Ground state of 8 particles with the Coulomb repulsion 1/r on a ring torus

8 identical classical particles lie on the torus (ρ − 3)² + z² = 1 (ρ is the distance from the z axis). Each of the 28 pairs adds v = 1/r, with r the straight-line distance. Enclose the lowest energy E₀ over all configurations.

Bounds are rounded outwards (lower ones down, upper ones up). Gaps come from the printed bounds.

The tangent in r² at r = 6.05 gives v ≥ 0.24793 − 0.0022579r² (rounded outwards). All points lie in a ball of squared radius 16, so Σ_pairs r² ≤ 1024, and E₀ ≥ 4.629. A regular 8-gon at ρ = 4 has the distances 3.061, 5.657, 7.391, 8. Unrounded, they give v = 0.326641, 0.176777, 0.135299, 0.125000, so E₀ ≤ 5.60974.

The best of 600 numerical descents (point group D8h), with its particles grouped by place on the meridian, and with distances and energies from the unrounded positions:
particles | ρ | z | azimuths φ (°) | nearest r | Σv within
8 | 4 | 0 | 0 45 90 135 180 225 270 315 | 3.061 | 5.609732
The total, verified and rounded up, gives E₀ ≤ 5.60974.

Let K(x, x′) = Σ_m K_m(s, s′) cos m(φ − φ′), s being the place on the meridian. If each K_m is a positive semidefinite form in a few functions of s, then Σ_ij K, with i = j included, is a sum of squares. Subtracting it and sharing the one-body terms among the pairs gives E₀ ≥ 28 min [v − 2K(x, x′) + W(x) + W(x′)] with W = −K(x, x)/7. With functions adapted to the trial configuration above, a semidefinite program picks K at sampled positions, and the minimum is then bounded rigorously on small cells that cover all positions. Its dual, the relaxed optimum, is a pair distribution that no configuration need have. The table gives its (uncertified) particle count and mean z. Gaps are relative to 8a|v′(a)| = 2.61, with a = 3.06 the median nearest distance.
functions for m = 0, 1, … | relaxed optimum | lower bound | gap | seconds
2 1 1 | 8 at −0.01 | 5.144 | 18% | 5.6
4 2 1 1 | 8 at ≈0 | 5.406 | 7.8% | 5.6
4 3 3 2 1 1 | 8 at ≈0 | 5.5924 | 0.66% | 6.3
6 5 5 3 3 2 1 1 | 8 at ≈0 | 5.60956 | 0.0069% | 7.1

A harmonic costs nothing on a thin ring where its own sum vanishes. On the trial's largest row, the unrounded angles give Σ_ij cos m(φ − φ′) = 0 for m = 1 to 7. Most of the best kernel's gap of 0.00018 is lost in passing from sampled positions to whole cells.

In all, 5.60956 ≤ E₀ ≤ 5.60974, a gap of 0.0069% against the tangent's 38%.